Relaxation rate of a birth–death process with cooperative self-activation

A count n = 0, 1, 2, … rises by one at rate b(n) = 0.5 + 8n²/(n² + 16) (inflow + cooperative self-activation) and falls by one at rate d(n) = 3n (decay). Bound the generator's gap Δ, with no cut-off on n.

Bounds are rounded outwards (lower ones down, upper ones up), and the constant B in Hardy's inequality is rounded up. Percentages come from the printed bounds.

For any observable f, the differences f(n+1) − f(n) decay under a tridiagonal matrix whose row n is −d(n), a(n) = b(n) + d(n+1), −b(n+1). Constants drop out, so its lowest level is Δ. A positive trial vector with successive ratios v(n) gives Chen's Barta-type bound Δ ≥ inf κ(n), κ = a(n) − d(n)/v(n−1) − b(n+1)v(n).
With v = 1, κ = (3n⁴ + 6n³ + 99n² − 160n + 688)/[(n² + 2n + 17)(n² + 16)], and runs 43/17, 159/85, 1.72, 1.88, 87/41, 2.34, …. Its least value is at n = 2, so Δ ≥ 43/25.
With v = 5/4, κ = (24n⁵ + 83n⁴ + 862n³ + 3203n² − 2592n + 24880)/[40(n² + 2n + 17)(n² + 16)], and runs 2.287, 1.946, 2.075, 2.555, 3.177, 3.830, …. Its least value is at n = 1, so Δ ≥ 1.94.

From π(n+1)/π(n) = b(n)/d(n+1), the equilibrium π runs 0.83, 0.14, 0.022, 0.0052, …, with median 0. Hardy's inequality gives Δ ≥ 1/(4B), where B is the largest product of a tail's probability and the resistance Σ1/(πb) between it and the median. From the unrounded π, the largest is 0.16836 × 2.4049 for n ≥ 1. So Δ ≥ 1/(4 × 0.405) ≥ 0.617.

To force κ ≥ x, take p(n) = b(n+1)v(n) from the pivots p(n) = a(n) − x − b(n)d(n)/p(n−1):
n | b | d | a | p at x = 2.25, rounded down | at 2.26, up
0 | 0.5 | 0 | 3.5 | 1.25 | 1.24
1 | 33/34 | 3 | 237/34 | 2.39 | 2.37
2 | 2.1 | 6 | 11.1 | 3.57 | 3.53
3 | 3.38 | 9 | 15.38 | 4.6 | 4.51
4 | 4.5 | 12 | 19.5 | 5.51 | 5.27
5 | 441/82 | 15 | 1917/82 | – | 5.82
6 | 157/26 | 18 | 703/26 | – | 6.11
7 | 849/130 | 21 | 3969/130 | – | 5.83
8 | 6.9 | 24 | 33.9 | – | 3.24
9 | 1393/194 | 27 | 7213/194 | – | −24.9
As p(4) ≥ b(5), continue with v = 1. Then κ(5 + j) − 2.25 ≥ (3j⁴ + 66j³ + 639j² + 2012j + 764)/[4(j² + 10j + 41)(j² + 12j + 52)] ≥ 0, so Δ ≥ 2.25. The pivot −24.9 shows that a finite block has a level at or below 2.26, so Δ ≤ 2.26.

The same two tests, with x optimized:
pivots kept | tail v | Δ ≥ | Δ ≤ | width over the best upper bound | seconds
2 | 4/3 | 2.09 | 2.81 | 32% | 0.2
3 | 11/10 | 2.230 | 2.53 | 13% | 0.2
5 | 1 | 2.2545 | 2.314 | 2.6% | 0.2
7 | 1 | 2.25567 | 2.2648 | 0.40% | 0.2
9 | 1 | 2.25601 | 2.25690 | 0.039% | 0.2
10 | 1 | 2.25603 | 2.25628 | 0.011% | 0.2
12 | 1 | 2.25604 | 2.25606 | <0.001% | 0.2

So 2.25604 ≤ Δ ≤ 2.25606, a width of under 0.001% of the upper bound. Hardy reaches 27% of that bound, and v = 5/4 reaches 86%. The test function n has ⟨b⟩/Var n ≈ 0.625/0.274, about 1.01 times that bound (uncertified).